A Landau-level droplet of six spin-polarized fermions at L = 35 with V₁ and V₃ repulsion: bounds from smaller clusters

Six spin-polarized fermions in the plane are restricted to one Landau level, with orbitals of angular momentum 0, 1, 2, … and total angular momentum L = 35, which leaves 282 states. A pair of relative angular momentum m (odd) has the energy V_m = 1 at m = 1, 0.25 at m = 3 and 0 beyond. Bound the least interaction energy E.

Bounds are rounded outwards (lower ones down, upper ones up), the certificate's constant down, and the first term of each S(x) up. Gaps come from the printed numbers.

The energy is Σ V_m n_m, where n_m ≥ 0 is the mean number of pairs with that m, so conditions on the n_m bound it from below. The m of the 15 pairs sum to 6/2 times the part of L that isn't in the centre of mass, so Σ m n_m ≤ 6·35/2 = 105, a mean m ≤ 7. That allows n₅ = 15, so it gives only E ≥ 0.

The guiding-centre structure factor at wave number √x is a mean square. Averaged over directions, that says S(x) = 3 exp(x/2) + Σ n_m L_m(x) ≥ 0, with Laguerre's L_m. With the first term rounded up, that optimum has S(0.7) ≈ 4.26 + 15·(−0.573) ≈ −4.3. Imposing it at 19 points up to x = 5 gives 1.05, at n₃ ≈ 4.21, n₅ ≈ 6.90, n₁₃ ≈ 0.275 and n₁₅ ≈ 3.62 (rounded afterwards). The rounded certificate is V_m ≥ 0.6041 − 0.0512 m + 0.575 L_m(0.6) + 0.0727 L_m(0.7) for m = 1, 3, …, 35, so E ≥ 15·0.6041 − 0.0512·105 − 0.575·4.05 − 0.0727·4.26 ≥ 1.04. The unrounded certificate, which isn't printed, proves the stronger 1.05.

Clusters give another bound. Let e_k(M) be the least energy of k particles with angular momentum M. Any k of the six have the same energy per pair as the whole, and a mean internal M ≤ 35(k − 1)/5, so the lower convex hull of e_k over all M ≤ 35 bounds that energy. Only M near the mean are listed, but the hull also takes in the others, bounded by diagonalization or by the hull for k − 1.
k = 3, mean M ≤ 14: for M = 9 to 19, e₃ ≥ 0.3377, 0.3377, 0.3377, 0.0757, 0.0757, 0.0757, 0, 0, 0, 0, 0. The hull rests on M = 12 and 15, so E ≥ (15/3)·[(1/3)·0.0757 + (2/3)·0] ≥ 0.12.
k = 4, mean M ≤ 21: for M = 16 to 26, e₄ ≥ 1.1009, 1.0927, 0.5133, 0.5133, 0.4966, 0.4966, 0.2095, 0.2095, 0.2095, 0.2095, 0.0564. The hull rests on M = 18 and 22, so E ≥ (15/6)·[(1/4)·0.5133 + (3/4)·0.2095] ≥ 0.71.
k = 5, mean M ≤ 28: for M = 23 to 33, e₅ ≥ 1.9257, 1.8592, 1.3589, 1.3589, 1.2719, 1.2329, 1.1688, 0.7312, 0.7312, 0.6718, 0.6598. The hull rests on M = 25 and 30, so E ≥ (15/10)·[(2/5)·1.3589 + (3/5)·0.7312] ≥ 1.47.

From above, the best single configuration, in the orbitals 0, 5, 6, 7, 8, 9, has n₁, n₃, …, n₁₅ ≈ 1.83, 3.79, 2.64, 1.27, 1.10, 1.47, 1.57, 0.96 and, from all its unrounded n_m, E ≤ 2.78. Diagonalization gives 0.90, 4.38, 3.08, 1.54, 1.12, 1.20, 1.17, 0.87 and E ≤ 2.00.
bound | largest matrix | E ≥ | gap/2.00 | time
pairs | 1 | 0.00 | 100% | –
pairs and S(x) | 1 | 1.05 | 48% | 9 ms
k = 3 | 30 | 0.12 | 94% | 10 ms
k = 4 | 120 | 0.71 | 65% | 20 ms
k = 5 | 377 | 1.47 | 27% | 90 ms

For L = 32 to 37, the best of these methods, rerun at each L, put E in [1.92, 2.81], [1.77, 2.50], [1.62, 2.48], [1.47, 2.00], [1.32, 2.00], [1.17, 1.99].